Closed-walk bounds for the Γ-matrix Kitaev model on a four-coordinated tetragonal net, K = (1, 1)

Spins 3/2, each with five anticommuting Hermitian matrices Γ that square to 1, sit on an infinite four-coordinated tetragonal net. Its 3D cell has eight sites (A1 to A8), and A8(−1,0,−1) is A8 shifted by (−1,0,−1) cells. Each cell's 16 bonds form two symmetry classes:
class 1, K₁ = 1: A1–A2, A1–A4, A2–A6, A3–A5, A3–A8(−1,0,−1), A4–A6(0,0,2), A5–A7, A7–A8(−1,0,1) (making chains)
class 2, K₂ = 1: A1–A8, A1–A8(0,−1,0), A2–A3, A2–A3(1,0,0), A4–A7(0,−1,0), A4–A7(1,−1,0), A5–A6(0,0,1), A5–A6(0,1,1) (making chains)
A site uses a different Γ for each of its bonds in H = Σ K ΓᵢΓⱼ. Bound the ground-state energy per site, e, without assuming a flux sector.

Bounds are rounded outwards (lower ones down, upper ones up). Gaps come from the printed bounds.

Kitaev's mapping turns H into free Majorana fermions with conserved bond signs uᵢⱼ = −uⱼᵢ = ±1. For the best signs, e = −⟨|ε|⟩/2, averaged over the eigenvalues ε of Mᵢⱼ = iKuᵢⱼ. Row sums show |ε| ≤ 4. The moments μₙ = ⟨εⁿ⟩ count closed walks, and odd loops cancel against their reverses. Let w₁, w₂, w₃, w₄, w₅, w₆ be the mean product of iu around these loops, from −1 (π flux) to 1:
w₁: A1–A2–A3–A5–A6(0,0,1)–A5(0,−1,0)–A7(0,−1,0)–A4, eight octagons a cell
w₂: A1–A2–A6–A5(0,0,−1)–A6(0,1,0)–A2(0,1,0)–A1(0,1,0)–A8, eight octagons a cell
w₃: A1–A2–A3–A5–A6(0,0,1)–A2(0,0,1)–A3(1,0,1)–A8, eight octagons a cell
w₄: A1–A2–A3–A5–A7–A4(0,1,0)–A1(0,1,0)–A8, eight octagons a cell
w₅: A1–A2–A3–A5–A6(0,0,1)–A4(0,0,−1)–A7(1,−1,−1)–A8(0,−1,0), four octagons a cell
w₆: A1–A2–A3–A5–A6(0,1,1)–A4(0,1,−1)–A7(1,0,−1)–A8, four octagons a cell
With ΣK² = 4 at A1,
  μ₂ = 4
  μ₄ = 28
  μ₆ = 232
  μ₈ = 2092 + 16w₁ + 16w₂ + 16w₃ + 16w₄ + 8w₅ + 8w₆
  μ₁₀ = 19864 + 480w₁ + 480w₂ + 480w₃ + 480w₄ + 240w₅ + 240w₆ + 260v
where −1 ≤ v ≤ 1 averages the 104 further loops a cell that 10 steps can trace.

Cauchy–Schwarz gives e ≥ −√μ₂/2 ≥ −1.0000. An even polynomial that touches t = |ε| from above at 1 and 3 uses more:
  171 + 235t² − 23t⁴ + t⁶ − 384t = (t − 1)²(t − 3)²(19 + 8t + t²) ≥ 0.
Averaging gives 384⟨|ε|⟩ ≤ 699 for any flux. So e ≥ −233/256 > −0.9102.

For a trial sector, take u = 1 along each bond as listed, but −1 on A3–A5, A4–A7(1,−1,0) and A5–A6(0,1,1), repeated in every cell. Then w₁ = −1, w₂ = −1, w₃ = −1, w₄ = 1, w₅ = 1 and w₆ = −1, and this sector has μ₄ = 28 and μ₆ = 232. Hölder's inequality gives e ≤ −√(μ₂³/μ₄)/2 ≤ −0.7559, and polynomials under |ε| of degree 8, 12 and 32 give −0.8388, −0.8646 and −0.8847. An uncertified band sum is −0.8868.

Any even polynomial above |ε| on [0, 4] bounds e from below once every loop is given its worst flux. A linear program picks one of each degree, and Sturm's theorem checks it. An entry keeps the bound of an earlier polynomial, of the same or a lower degree, where that is higher. The last two columns describe the uncertified optimum, and like the gap they use the loop relations.
degree | loop types | e ≥ | with loop relations | relative gap to −0.8847 | touches at t | w₁, w₂, w₃, w₄
2 | 0 | −1.0000 | −1.0000 | 13% | 2.0 | –
4 | 0 | −0.9533 | −0.9533 | 7.8% | 1.7, 4.0 | –
6 | 0 | −0.9071 | −0.9071 | 2.5% | 1.2, 2.9 | –
8 | 6 | −0.9055 | −0.9024 | 2.0% | 1.1, 2.8, 4.0 | 0, −1, 0, 0
10 | 15 | −0.9017 | −0.8946 | 1.1% | 0.9, 2.3, 3.1 | −1, −1, −1, 1
12 | 61 | −0.9017 | −0.8933 | 0.97% | 0.9, 2.2, 3.1, 4.0 | −0.51, −0.51, −0.51, 0.01
14 | 330 | −0.9017 | −0.8932 | 0.96% | 0.9, 2.2, 3.1, 3.8 | −0.33, −0.33, −0.33, −0.33
Loops of types 1 and 2 merge into one of type 4, whose sign is their product. That relation requires −w₁ − w₂ − w₄ ≤ 1. Without the relations, the optimum at degree 8 has w₁ = −1, w₂ = −1 and w₄ = −1, which makes the left side 3.

The best lower bound is the table's entry for degree 14 with loop relations, from a separate polynomial that isn't printed. So −0.8932 ≤ e ≤ −0.8847. The 0.0085 between the bounds is too wide for this energy argument to fix the sign of w₁, w₂ or w₃. Only w₁, w₂ and w₃ were tested in this way.